Random isotopes in a harmonic honeycomb lattice: the zero-point energy

Atoms of mass 1 on an infinite honeycomb lattice move in two dimensions. A spring along the unit vector d costs ½K(d·(x_i − x_j))², with K = 3 to first neighbours (3/2 springs per atom) and K = 1 to second neighbours (3 springs per atom). Independently, with probability 1/3, each atom has its mass multiplied by 9.
Bound the quantum ground-state energy per atom, e, with ħ = 1.

Bounds and ranges, including those in percent, are rounded outwards (lower ends down, upper ends up). Gaps and other percentages come from the printed bounds.

Let ξ = 1 or 1/9 be the factor on an atom's inverse mass, so that ξ_k = ⟨ξᵏ⟩ = 19/27, 163/243, 1459/2187, 13123/19683. With D the force-constant matrix in mass-weighted coordinates, e = ½ tr √D per atom. This is 2.58631 to 2.58661 if every ξ = 1, and 0.86210 to 0.86221 if every ξ = 1/9. It is jointly concave in the ξ's and, as a trace norm, jointly convex in their square roots. By Jensen's inequality, the uniform crystal with ξ = 19/27 gives e ≤ 2.1699, and that with ξ = 49/81 = ⟨√ξ⟩² gives e ≥ 2.0115. The latter is also the energy of two pure domains, up to rounding.

At most μ₀ = 2 modes per atom can have ω > 0. The moments μ_k = tr Dᵏ per atom are sums over closed walks on the atoms. Staying has the matrix weight Σ K ddᵀ/m, and stepping along a spring −K ddᵀ/m. Using one atom j times brings a factor ξ_j:
μ₁ = 15ξ₁ = 95/9
μ₂ = (225/2)ξ₂ + 33ξ₁² = 44617/486
μ₃ = (3375/4)ξ₃ + (1485/2)ξ₁ξ₂ − (237/4)ξ₁³ = 5857151/6561
μ₄ = (50625/8)ξ₄ + 7425ξ₁ξ₃ + (7923/2)ξ₂² − (2373/2)ξ₁²ξ₂ + (165/2)ξ₁⁴ ≈ 9113.375

Now 2e sums ω over the modes, and μ_k sums ω²ᵏ. By Hölder's inequality, e ≤ ½√(μ₀μ₁) ≤ 2.2974 and e ≥ ½√(μ₁³/μ₂) ≥ 1.7896. Polynomials that are nonnegative for ω ≥ 0 and have no odd power beyond ω, summed over the modes, do better:
(ω − 1.5)²(ω − 3)²(ω² + 9ω + 24.75) = ω⁶ − 27ω⁴ + 379.6875ω² − 820.125ω + 501.1875 ≥ 0, so 1640.25e ≤ 501.1875μ₀ + 379.6875μ₁ − 27μ₂ + μ₃, or e ≤ 2.0877.
ω(ω − 2)²(ω − 3)²(31ω³ + 310ω² + 1111ω + 1500) = 31ω⁸ − 842ω⁶ + 8623ω⁴ − 50004ω² + 54000ω ≥ 0, so 108000e ≥ 50004μ₁ − 8623μ₂ + 842μ₃ − 31μ₄, or e ≥ 1.9013.

Such polynomials with n double roots need the moments up to μ_2n, and the best roots are Gauss nodes. The moments are exact, from an expansion in the fluctuations of ξ with the listed number of terms.
n | μ_2n/μ_(2n−1) | terms | e ≥ | e ≤ | gap/upper bound | seconds from n − 1 to n
2 | 10.2 | 3204 | 1.920 | 2.078 | 7.6% | 0.006
3 | 10.7 | 30756 | 1.972 | 2.044 | 3.5% | 0.04
4 | 11.1 | 269124 | 1.997 | 2.035 | 1.9% | 0.5
5 | 11.3 | 2255100 | 2.0089 | 2.0312 | 1.1% | 5
The moments haven't caught up with the lower bound from uniform crystals, and 2.0115 ≤ e ≤ 2.0312.

The random mixture lies at most 0.98% above two pure domains. At other probabilities, with n = 4 or the domains for the lower bound:
probability | μ₁ | μ₂ | e ≥ | e ≤ | excess over domains
0.1 | 41/3 | 128.78 | 2.4138 (domains) | 2.4264 | at most 0.52%
0.25 | 35/3 | 5653/54 | 2.1552 (domains) | 2.1758 | at most 0.96%
0.5 | 25/3 | 3625/54 | 1.7242 (domains) | 1.7504 | at most 1.6%
0.75 | 5 | 197/6 | 1.2931 (domains) | 1.3161 | at most 1.8%
0.9 | 3 | 13.82 | 1.0345 (domains) | 1.0477 | at most 1.3%